One electron in He₂H₂⁵⁺, with neighbouring nuclei 0.5 bohr apart

Nuclei of charges 2, 1, 2 and 1 are fixed in order round a square of side 0.5 bohr. In atomic units and in the continuum, an electron has h = −∇²/2 − Σ Zₖ/rₖ. Bound its lowest level E.

Final and intermediate bounds are rounded outwards (lower ones down, upper ones up), with their coefficients and those of P rounded in the safe direction and distances between nuclei down. Gaps come from the printed bounds.

1. The united atom. With kinetic shares 1/3, 1/6, 1/3, 1/6, h is an average of atoms of charge 6, so E ≥ −6²/2 = −18.

2. One function on each nucleus. With K = (κ² − ∇²)/2, each 1/rₖ is K/κ on e^(−κrₖ) and at most K/(2κ) on its K-orthogonal complement (Coulomb Sturmians). In K's inner product their normalized overlap is S = (1 + κd)e^(−κd) at distance d. So h's nth level is at least −κ²/2 if Σ Zₖ + λₙ ≤ 2κ, where λₙ is the nth largest eigenvalue of SₖₗZₗ.
At κ = 4.46, S is at most 0.3474 (d = 0.5) and 0.1774 (d = 0.5√2), and λ₁ is at most the largest row sum with the weights 1, 0.8, 1, 0.8:
nuclei 1 and 3: 2 + 1.6·0.3474 + 2·0.1774 ≤ 2.911
nuclei 2 and 4: 1 + (4·0.3474 + 0.8·0.1774)/0.8 ≤ 2.915
As 6 + 2.915 ≤ 2·4.46, E ≥ −4.46²/2 ≥ −9.946.

3. Sharing between pairs of nuclei. Take a charge 2 from each end of 1–3 and a charge 1 from each end of 2–4, and share the kinetic energy in proportion to charge. That makes h an average of diatomics h′ with charges 3 and 3. Rounding a length down only lowers the lowest level of h′ (Lieb and Simon). Let R be a diatomic's length, and r₁ and r₂ the distances to its ends. Put ξ = (r₁ + r₂)/R, η = (r₂ − r₁)/R, x = η² and ψ = (ξ + c)^σ·e^(−pξ)P(x), with σ = 6R/(2p) − 1. Then h′ψ/ψ + 2p²/R² = (GP/P − f)/(2r₁r₂), where y = 1/(ξ + c),
f = σ[2pc + σ + 1 − 2(p(c² − 1) + cσ)y + (σ − 1)(c² − 1)y²] and GP = (1 − x)(p²P − 2P′ − 4xP″) + 4xP′.
By Barta's inequality, P > 0 and GP ≥ P·max f prove that h′ is at least −2p²/R². P comes from the power series, and a polynomial is nonnegative on [0, 1] if its coefficients' running sums are.
R = 0.707, p = 1.56: σ = 4.242/3.12 − 1 ≈ 0.35962, and c = 0.9 gives f ≤ 1.499 − 0.019y + 0.044y² ≤ 1.502 for 0 < y ≤ 1/1.9. P = 1 + 0.46x + 0.06x² has GP − 1.502P = 0.0116 + 0.034936x + 0.13644x² − 0.146016x³, with running sums 0.0116, 0.046536, 0.182976, 0.03696. So h′ ≥ −2·1.56²/0.707² ≥ −9.738.
R = 0.707, p = 1.56: σ = 4.242/3.12 − 1 ≈ 0.35962, and c = 0.9 gives f ≤ 1.499 − 0.019y + 0.044y² ≤ 1.502 for 0 < y ≤ 1/1.9. P = 1 + 0.46x + 0.06x² has GP − 1.502P = 0.0116 + 0.034936x + 0.13644x² − 0.146016x³, with running sums 0.0116, 0.046536, 0.182976, 0.03696. So h′ ≥ −2·1.56²/0.707² ≥ −9.738.
Hence E ≥ −(2/3)·9.738 − (1/3)·9.738 = −9.738.

4. A trial state. Put (3 + 3s + s²)e^(−s) at the centre of charge, with s = 5.3r. Its kinetic energy is (3/22)·5.3², and its potential is 5.3·v(s), with v = 1/s − (1/s + 148/99 + 98s/99 + 4s²/11 + 2s³/27 + 2s⁴/297)e^(−2s).
Charge 6 at distance 0.5√(1/2): s ≤ 1.8739 and v ≥ 0.39857.
So E ≤ (3/22)·5.3² − 5.3·(6·0.39857) ≤ −8.844.

Result: −9.738 ≤ E ≤ −8.844. Relative to the trial state's total binding, 8.844, the gaps are 104% (united atom), 12.5% (Sturmians) and 10.1% (pairs of nuclei). A Gaussian basis gives −9.110 (uncertified), 0.628 above the lower bound and 0.266 below the upper. The nuclei repel by 8/0.5 + 5/(0.5√2) ≥ 23.071, so the total is at least 13.333, above the −2 of separated nuclei.

Second case. Nuclei of charges 2, 1, 2 and 1 are fixed in order round a square of side 0.8 bohr.

1. The united atom. As in the last case.

2. One function on each nucleus.
At κ = 4.14, S is at most 0.1572 (d = 0.8) and 0.0526 (d = 0.8√2), and λ₁ is at most the largest row sum with the weights 1, 0.52, 1, 0.52:
nuclei 1 and 3: 2 + 1.04·0.1572 + 2·0.0526 ≤ 2.269
nuclei 2 and 4: 1 + (4·0.1572 + 0.52·0.0526)/0.52 ≤ 2.262
As 6 + 2.269 ≤ 2·4.14, E ≥ −4.14²/2 ≥ −8.570.

3. Sharing between pairs of nuclei. Take a charge 2 from each end of 1–3 and a charge 1 from each end of 2–4, and share the kinetic energy in proportion to charge. That makes h an average of diatomics h′ with charges 3 and 3. Rounding a length down only lowers the lowest level of h′ (Lieb and Simon).
R = 1.13, p = 2.23: σ = 6.78/4.46 − 1 ≈ 0.52018, and c = 0.9 gives f ≤ 2.879 − 0.046y + 0.048y² ≤ 2.879 for 0 < y ≤ 1/1.9. P = 1 + 1.046x + 0.291x² + 0.041x³ has GP − 2.879P = 0.0019 + 0.0013194x − 0.0023285x² + 0.360736x³ − 0.2038889x⁴, with running sums 0.0019, 0.0032194, 0.0008909, 0.3616269, 0.157738. So h′ ≥ −2·2.23²/1.13² ≥ −7.790.
R = 1.13, p = 2.23: σ = 6.78/4.46 − 1 ≈ 0.52018, and c = 0.9 gives f ≤ 2.879 − 0.046y + 0.048y² ≤ 2.879 for 0 < y ≤ 1/1.9. P = 1 + 1.046x + 0.291x² + 0.041x³ has GP − 2.879P = 0.0019 + 0.0013194x − 0.0023285x² + 0.360736x³ − 0.2038889x⁴, with running sums 0.0019, 0.0032194, 0.0008909, 0.3616269, 0.157738. So h′ ≥ −2·2.23²/1.13² ≥ −7.790.
Hence E ≥ −(2/3)·7.790 − (1/3)·7.790 = −7.79.

4. A trial state. Put (3 + 3s + s²)e^(−s) at the centre of charge, with s = 4r. Its kinetic energy is (3/22)·4², and its potential is 4·v(s), with v = 1/s − (1/s + 148/99 + 98s/99 + 4s²/11 + 2s³/27 + 2s⁴/297)e^(−2s).
Charge 6 at distance 0.8√(1/2): s ≤ 2.2628 and v ≥ 0.36533.
So E ≤ (3/22)·4² − 4·(6·0.36533) ≤ −6.586.

Result: −7.79 ≤ E ≤ −6.586. Relative to the trial state's total binding, 6.586, the gaps are 173% (united atom), 30.1% (Sturmians) and 18.3% (pairs of nuclei). A Gaussian basis gives −6.930 (uncertified). The nuclei repel by 8/0.8 + 5/(0.8√2) ≥ 14.419, so the total is at least 6.629, above the −2 of separated nuclei.

Third case. Nuclei of charges 2, 1, 2 and 1 are fixed in order round a square of side 1.2 bohr.

1. The united atom. As in the last case.

2. One function on each nucleus.
At κ = 4.03, S is at most 0.0464 (d = 1.2) and 0.0084 (d = 1.2√2), and λ₁ is at most the largest row sum with the weights 1, 0.18, 1, 0.18:
nuclei 1 and 3: 2 + 0.36·0.0464 + 2·0.0084 ≤ 2.034
nuclei 2 and 4: 1 + (4·0.0464 + 0.18·0.0084)/0.18 ≤ 2.040
As 6 + 2.040 ≤ 2·4.03, E ≥ −4.03²/2 ≥ −8.121.

3. Sharing between pairs of nuclei. Take a charge 2 from each end of 1–3 and a charge 1 from each end of 2–4, and share the kinetic energy in proportion to charge. That makes h an average of diatomics h′ with charges 3 and 3. Rounding a length down only lowers the lowest level of h′ (Lieb and Simon).
R = 1.69, p = 3.06: σ = 10.14/6.12 − 1 ≈ 0.65686, and c = 0.9 gives f ≤ 4.707 − 0.012y + 0.043y² ≤ 4.713 for 0 < y ≤ 1/1.9. P = 1 + 2.32x + 1.27x² + 0.32x³ has GP − 4.713P = 0.0106 + 0.105792x − 0.01729x² + 3.03642x³ − 2.996352x⁴, with running sums 0.0106, 0.116392, 0.099102, 3.135522, 0.13917. So h′ ≥ −2·3.06²/1.69² ≥ −6.557.
R = 1.69, p = 3.06: σ = 10.14/6.12 − 1 ≈ 0.65686, and c = 0.9 gives f ≤ 4.707 − 0.012y + 0.043y² ≤ 4.713 for 0 < y ≤ 1/1.9. P = 1 + 2.32x + 1.27x² + 0.32x³ has GP − 4.713P = 0.0106 + 0.105792x − 0.01729x² + 3.03642x³ − 2.996352x⁴, with running sums 0.0106, 0.116392, 0.099102, 3.135522, 0.13917. So h′ ≥ −2·3.06²/1.69² ≥ −6.557.
Hence E ≥ −(2/3)·6.557 − (1/3)·6.557 = −6.557.

4. A ball around each nucleus. For any vector field F, −∇² ≥ div F − F². Take F outward, of size Z(1 − x²) with x = r/a, in disjoint balls of radius a, and zero outside. In a ball that leaves the potential −W, with W ≤ Z²(1 − x²)²/2 + 2Zx/a + Σ Zₖ/(dₖ − ax), summed over the other nuclei at distances dₖ. That sum is convex, so it lies below its chord. The resulting quartic is convex for x ≥ 0.6, and below that x² − x⁴/2 ≥ 0.82x². Outside the balls the attraction is harmonic, so it peaks on a surface, where it's below W. Hence E ≥ −max W.
Nuclei 1 and 3, a = 0.66: the chord runs from 2/1.2 + 2/1.697 ≤ 2.846 to 2/0.54 + 2/1.037 ≤ 5.633, so
W ≤ 4.846 + 8.848x − 4x² + 2x⁴ ≤ max(4.846 + 0.6·8.848 − 0.36·3.28, 11.694) = 11.694.
Nuclei 2 and 4, a = 0.54: the chord runs from 4/1.2 + 1/1.697 ≤ 3.923 to 4/0.66 + 1/1.157 ≤ 6.925, so
W ≤ 4.423 + 6.706x − x² + x⁴/2 ≤ max(4.423 + 0.6·6.706 − 0.36·0.82, 10.629) = 10.629.
So E ≥ −11.694.

5. A trial state. Put (3 + 3s + s²)e^(−s) at the centre of charge, with s = 3r. Its kinetic energy is (3/22)·3², and its potential is 3·v(s), with v = 1/s − (1/s + 148/99 + 98s/99 + 4s²/11 + 2s³/27 + 2s⁴/297)e^(−2s).
Charge 6 at distance 1.2√(1/2): s ≤ 2.5456 and v ≥ 0.34197.
So E ≤ (3/22)·3² − 3·(6·0.34197) ≤ −4.928.

Result: −6.557 ≤ E ≤ −4.928. Relative to the trial state's total binding, 4.928, the gaps are 265% (united atom), 64.8% (Sturmians), 33.1% (pairs of nuclei) and 137% (balls). A Gaussian basis gives −5.338 (uncertified). The nuclei repel by 8/1.2 + 5/(1.2√2) ≥ 9.612, so the total is at least 3.055, above the −2 of separated nuclei.